Weighted clusters for the spin-1/2 ring-exchange model on the pendant-spin ruby lattice, J = (1, 1, 1), K = 0.05

Spins 1/2 sit on the infinite ruby lattice with one extra site hanging from every site. Its 2D cell has twelve sites (A1 to A6, B1 to B6), and A4(0,1) is A4 shifted by (0,1) cells. Each cell's 18 bonds form three symmetry classes:
class 1, J₁ = 1: A1–A3, A1–A6, A2–A4, A2–A5, A3–A6, A4–A5 (making triangles)
class 2, J₂ = 1: A1–A2, A1–A4(0,1), A2–A3(−1,0), A3–A5(0,1), A4–A6(−1,0), A5–A6 (making hexagons)
class 3, J₃ = 1: A1–B1, A2–B2, A3–B6, A4–B3, A5–B4, A6–B5 (to the pendant sites, making dimers)
H = Σ J Sᵢ·Sⱼ + K Σ R counts each bond once, with K = 0.05 and ħ = 1. Each cell has a term R on the rings A1–A2–A5–A6, A1–A3–A5(0,1)–A4(0,1) and A2–A3(−1,0)–A6(−1,0)–A4. It is the cyclic permutation of the four spins plus its inverse. Bound the ground-state energy per site, e.

Bounds are rounded outwards (lower ones down, upper ones up). Unless stated otherwise, gaps and percentages come from the printed numbers.

Let c₁, c₂, c₃ be the means of ⟨S·S⟩ over each class and r that of ⟨R⟩ over the rings. Then e = 0.5 c₁ + 0.5 c₂ + 0.5 c₃ + 0.0125 r. One bond has S·S = −3/4, 1/4 at total spin 0, 1, with levels −0.75, 0.25. R lies between −2 and 2. Term by term, e ≥ −(3/2) × 0.75 − (1/4) × 0.1 = −1.1500.

Any state bounds e from above. These repeat a unit along the given cell vectors, perhaps with commuting or disjoint gates on top, so that interval arithmetic can evaluate them on the infinite lattice.
optimized unit | repeated by | e ≤
24 unentangled spins | (1,0) (1,−2) | −0.2916
one 12-site cluster | (1,0) (0,1) | −0.4341
one 12-site cluster joined by two 4-site gates | (1,0) (0,1) | −0.4528

For Anderson's cluster bound, spread one cell's total couplings, 6 for c₁, 6 for c₂, 6 for c₃ and 0.15 for r, over the matching terms in a cluster, to make an operator W. Averaged over its symmetry copies, ⟨W⟩ = 12e in the ground state, so e ≥ λ/12 for its lowest eigenvalue λ. The weights can be tuned, and other terms added with weights that cancel over equivalent places, since neither changes that average. These are five of 37 clusters tried with tuned weights, each the best trade-off of bound and simplicity in its size range, except III, picked as a weaker contrast:
I, A1 with its five neighbours and two further sites: A1, B1, A3, A6, A2, A4(0,1), A5, A5(0,1)
II, a class-1 triangle with seven of its nine neighbours: A1, A3, A6, B6, B1, B5, A2, A5, A4(1,0), A4(0,1)
III, a square with six of its ten neighbours: A1, A2, A5, A6, A3, A4, B1, B2, B4, B5
IV, a square with eight of its ten neighbours and one further site: A1, A2, A5, A6, A3, A4, B2, B4, B1, B5, A3(−1,0), A3(0,−1), B3
V, a square with its ten neighbours and two further sites: A1, A2, A5, A6, A3, A4, B3, B6, B1, B2, B4, B5, A3(−1,0), A3(0,−1), A4(1,0), A4(0,1)

The table has certified lower bounds on e, with the number of free weights in brackets. The gap is from a row's best bound to the best trial state's energy, relative to 0.4559, that state's depth below the infinite-temperature energy 0.003125.
cluster | sites | bonds by class | equal weights | tuned weights | added pair terms | added four-site terms | gap | seconds
I | 8 | 5+4+1 | −0.6560 | −0.5047 (3) | −0.4990 (5) | −0.4985 (11) | 10% | 0.3
II | 10 | 4+4+3 | −0.5740 | −0.4975 (4) | −0.4968 (12) | −0.4965 (106) | 9.6% | 4
III | 10 | 6+2+4 | −0.5456 | −0.5366 (1) | −0.5362 (2) | −0.5362 (3) | 18% | 0.3
IV | 13 | 6+4+5 | −0.5290 | −0.4922 (6) | −0.4881 (21) | not run | 7.7% | 2
V | 16 | 6+6+6 | −0.5249 | −0.4887 (3) | −0.4850 (11) | not run | 7.1% | 24
On V, tuned weights close 50% of the gap from −0.5249 and added pair terms 5.1%. The 8 sites of I beat the 10 of III by 0.0377.

Number the sites of IV from 1 to 13. Each row's terms share its weight evenly.
for | terms | equal weight | mean in a ground state of that W | tuned weight
c₁ | 1–4 | 1 | −0.033 | 0.39
c₁ | 1–5, 4–5 | 2 | −0.253 | 0.53
c₁ | 2–3 | 1 | −0.042 | 2.15
c₁ | 2–6, 3–6 | 2 | −0.131 | 2.93
c₂ | 1–2, 3–4 | 3 | −0.254 | 3.41
c₂ | 2–11, 3–12 | 3 | −0.512 | 2.59
c₃ | 1–9, 4–10 | 2.4 | −0.594 | 0.97
c₃ | 2–7, 3–8 | 2.4 | −0.386 | 4.94
c₃ | 6–13 | 1.2 | −0.695 | 0.09
r | 1–2–3–4 | 0.15 | −0.137 | 0.15
Equal weights let c₃ be −0.695 on 6–13 but −0.386 on the equivalent 2–7. Tuning gives these two terms the weights 0.090 and 2.5, and both means become −0.547 in a mixture of the tuned W's lowest states. For total Sᶻ = 1/2, 3/2, 5/2, 7/2, 9/2, W's lowest levels are −5.9064, −5.8601, −5.7692, −5.4605, −4.8051, and no other sector goes below the least of them. With these rounded weights, interval Cholesky factorization proves W ≥ −5.9064, so e ≥ −0.4922.

That optimum still tells apart operators that the lattice makes equivalent. Added terms equalize the sets (a), (b) and (c) in turn, each the best of up to four tried, using eight of the 15 further free weights.
set | added terms | mean just before its turn | weight
(a) | S·S on 1–8, 4–7 | −0.121 | −0.43
(a) | S·S on 2–10, 3–9 | −0.074 | 0.86
(a) | S·S on 11–13, 12–13 | −0.119 | −0.43
(b) | S·S on 1–10, 4–9 | 0.124 | 0.29
(b) | S·S on 2–8, 3–7 | 0.118 | 0.48
(b) | S·S on 2–13, 3–13 | 0.104 | −1.45
(b) | S·S on 5–9, 5–10 | 0.101 | −0.2
(b) | S·S on 6–7, 6–8 | 0.120 | 0.88
(c) | S·S on 1–6, 4–6 | 0.103 | 0.06
(c) | S·S on 2–5, 3–5 | 0.079 | −0.46
(c) | S·S on 2–12, 3–11 | 0.139 | 0.4
The ten earlier weights are now 0.44, 0.22, 2.73, 2.61, 3.28, 2.72, 0.78, 5.25, −0.03, 0.15. With this rounding, W ≥ −5.8676, so e ≥ −0.4890, a gain of 0.0032. With unrounded weights, the three steps bring 35%, 30% and 35% of the gain. The table's −0.4881 comes from a separate certificate, with all 21 free weights tuned to seven decimals.

The best lower bound is the table's entry for V with added pair terms, whose certificate isn't printed. So −0.4850 ≤ e ≤ −0.4528, which is 0.1612 to 0.1934 below the unentangled state's −0.2916. Diagonalizing 12 sites with periods (1,0) (0,1) gives an uncertified −0.4498, which the upper bound rules out for the infinite lattice.
uncertified mean | optimum of cluster V | best trial state | difference × coefficient in e
c₁ | −0.1412 | −0.1269 | 0.0072
c₂ | −0.2704 | −0.1436 | 0.0634
c₃ | −0.5562 | −0.6334 | −0.0386
r | −0.0860 | −0.0692 | 0.0002
The last column adds up to 0.0322, which is cluster V's gap.

Retuning cluster IV, without added terms, at other values of K gives these bounds, beside its uncertified means:
K | e ≥ | c₁ | c₂ | c₃ | r
−0.55 | −0.5989 | −0.17 | −0.25 | −0.39 | 1.40
−0.35 | −0.5392 | −0.16 | −0.29 | −0.46 | 0.96
−0.15 | −0.5025 | −0.16 | −0.30 | −0.51 | 0.49
0.25 | −0.5142 | −0.15 | −0.25 | −0.53 | −0.76
0.45 | −0.5654 | −0.17 | −0.23 | −0.44 | −1.30
0.85 | −0.7191 | −0.20 | −0.23 | −0.29 | −1.68
Used as a trial state at another K, the original ground state has energy e + (0.25 r)(K − 0.05), which can't be below that row's bound. Since e ≤ −0.4528, K = 0.45 gives r ≥ (−0.5654 + 0.4528)/0.1 ≥ −1.126 and K = −0.35 gives r ≤ (−0.5392 + 0.4528)/(−0.1) ≤ 0.864.